Heat-bath dynamics of sequences of 4 letters with forbidden neighbours

Each site of an infinite chain holds one of a, b, c, d. There may be no string bb, cc or da. All allowed configurations have equal weight. At rate 1 each site is redrawn given all the others. Bound the generator's gap Δ in equilibrium.

All bounds are rounded outwards (lower ones down, upper ones up). The percentage width comes from the printed bounds, as does the percentage after “at least”, which is rounded down.

Minus the generator is H = Σhᵢ, with projectors hᵢ = 1 − (conditional average over site i). In each context, with a dot for that site, the odds of a:b:c:d are
1:1:1:0 in a·a
1:0:1:1 in a·b b·b b·d
1:1:0:1 in a·c c·c c·d
1:1:1:1 in a·d
1:0:1:0 in b·a
1:0:0:1 in b·c c·b
1:1:0:0 in c·a
0:1:1:0 in d·a
0:0:1:1 in d·b
0:1:0:1 in d·c
0:1:1:1 in d·d
The moves connect all fillings of 2 or more sites, so only constants are invariant.

Path coupling gives Δ ≥ κ if a one-site difference between two copies always heals faster, by κ, than it spreads. The same update rule extends to forbidden configurations, so the copies may pass through those. The difference heals at rate 1, and spreads at the total variation by which it shifts a neighbour's law. When the site beyond is a, b, c, d, that is:
difference | left | right | worst total
a/b | 1/3, 1/3, 1/2, 1/2 | 1/3, 0, 1/3, 1/4 | 5/6
a/c | 1/3, 1/2, 1/3, 1/2 | 1/3, 1/3, 0, 1/4 | 5/6
a/d | 1/4, 1/3, 1/3, 1/3 | 1/3, 1/3, 1/3, 1/4 | 2/3
b/c | 1/3, 1/3, 1/3, 1/2 | 1/2, 1/3, 1/3, 1/3 | 1
b/d | 1/4, 0, 1/3, 1/3 | 1/2, 1/3, 1/2, 1/3 | 5/6
c/d | 1/4, 1/3, 0, 1/3 | 1/2, 1/2, 1/3, 1/3 | 5/6
So κ = 1 − 1 = 0, which fails.

H² is H plus anticommutators, and only nearby ones can be negative. They obey {hᵢ,hⱼ} ≥ −c(hᵢ + hⱼ), with c the largest canonical correlation below 1 between the two sites, given the rest. The leading cases, one for each nonzero value:
context | joint weights | c²
a··a | [[1,1,1,0], [1,0,1,0], [1,1,0,0], [0,1,1,0]] | 1/6
a··d | [[1,1,1,1], [1,0,1,1], [1,1,0,1], [0,1,1,1]] | (144x − 1)(9x − 1)² = 0, x = 1/9
b··a | [[1,1,1,0], [0,0,0,0], [1,1,0,0], [0,1,1,0]] | (36x − 1)(4x − 1) = 0, x = 1/4
So c ≤ 1/2: H² ≥ (1 − 2c)H just fails.

The transfer matrix on a, b, c, d is [[1,1,1,1], [1,0,1,1], [1,1,0,1], [0,1,1,1]]. From (x + 1)(x³ − 3x² − x + 1) = 0 its top eigenvalue is 3.214, with left vector (1, 1.107, 1.107, 1.452) and right (1, 0.7627, 0.7627, 0.6889). Unrounded, these give P(aa) = 0.0843, P(ab) = 0.0643, P(ac) = 0.0643, P(ad) = 0.0581, P(ba) = 0.0934, P(bc) = 0.0712, P(bd) = 0.0643, P(ca) = 0.0934, P(cb) = 0.0712, P(cd) = 0.0643, P(db) = 0.0934, P(dc) = 0.0934, P(dd) = 0.0843, which add up to 1 before rounding.

Upper bounds. A test function Σₓe^(ikx)uₓ gives Δ ≤ f/S, its Dirichlet form over its variance, per site. Below, [w] is 1 where the string w occurs and 0 elsewhere. For u = [b] − [c] at k = π, f sums probability × rate × |change|² over one direction of each move that contributes: a(b→a)a 0.0262 × 1/3 × 1; a(b→a)c 0.0200 × 1/3 × 1; a(b→a)d 0.0181 × 1/4 × 1; a(c→a)a 0.0262 × 1/3 × 1; a(c→a)b 0.0200 × 1/3 × 1; a(c→a)d 0.0181 × 1/4 × 1; a(c→b)a 0.0262 × 1/3 × 4; a(c→b)d 0.0181 × 1/4 × 4; a(d→b)c 0.0200 × 1/3 × 1; a(d→b)d 0.0181 × 1/4 × 1; a(d→c)b 0.0200 × 1/3 × 1; a(d→c)d 0.0181 × 1/4 × 1; b(c→a)a 0.0290 × 1/2 × 1; b(c→a)b 0.0222 × 1/3 × 1; b(c→a)d 0.0200 × 1/3 × 1; b(d→c)b 0.0222 × 1/3 × 1; b(d→c)d 0.0200 × 1/3 × 1; c(b→a)a 0.0290 × 1/2 × 1; c(b→a)c 0.0222 × 1/3 × 1; c(b→a)d 0.0200 × 1/3 × 1; c(d→b)c 0.0222 × 1/3 × 1; c(d→b)d 0.0200 × 1/3 × 1; d(c→b)a 0.0381 × 1/2 × 4; d(c→b)d 0.0262 × 1/3 × 4; d(d→b)c 0.0290 × 1/2 × 1; d(d→b)d 0.0262 × 1/3 × 1; d(d→c)b 0.0290 × 1/2 × 1; d(d→c)d 0.0262 × 1/3 × 1. S is the Fourier sum of the covariances at all distances, and both come from unrounded values. The best few distinct bounds from each length of string, with k the best multiple of π/2 or π/3 for each u:
u | mean | covariance at distance 0, 1, … | k | S | f | Δ ≤
[b] | 0.229 | 0.177, −0.0524, 0.0141 | π | 0.321 | 0.138 | 0.430
[a] − [b] | 0.0422 | 0.498, −0.0751, 0.0253 | π | 0.7147 | 0.4003 | 0.561
[a] − [d] | 0 | 0.542, 0.111, 0.00895 | 0 | 0.7870 | 0.4666 | 0.593
[b] − [c] | 0 | 0.458, −0.142, 0.0443 | π | 0.871 | 0.358 | 0.412
[ba] | 0.0934 | 0.0847, −0.00872, 0.000319 | π | 0.103 | 0.105 | 1.02
[bc] | 0.0712 | 0.0661, −0.00507, 0.00182 | π | 0.0823 | 0.0853 | 1.04
Optimizing u on 2, 3, 4, 5 sites (9, 29, 93, 299 parameters, 0.4 s) gives Δ ≤ 0.409, 0.39231, 0.39206, 0.39205 at k = π.

Lower bounds. Let εₘ be the least nonzero level of m consecutive terms with the worst fixed boundary. Terms more than 1 apart commute, so their products are ≥ 0, and ‖h‖ ≤ 1. Squaring the block and adding its translates, as Knabe did, then gives Δ ≥ (mεₘ − 1)/(m − 1). Gosset and Mozgunov's weights j(m + 1 − j) on the terms give (25/21)(ε₄ − 1/5) at m = 4. A semidefinite program also finds a γ for which H² − γH splits into positive m-term pieces and positive distant products, so Δ ≥ γ.
m | largest matrix | εₘ ≥ | that boundary | Knabe | Gosset–Mozgunov | unknowns in the program | γ | seconds
2 | 13 | 1/2 | b…a | none | none | 37 | 0.152 | 0.09
3 | 42 | 0.4489 | d…a | 0.173 | 0.206 | 527 | 0.380 | 0.3
4 | 135 | 0.4313 | d…a | 0.241 | 0.275 | 5923 | 0.39166 | 44

So 0.39166 ≤ Δ ≤ 0.39205, a width of 0.099% of the upper bound. The level ε₄ exceeds Δ by at least 10%.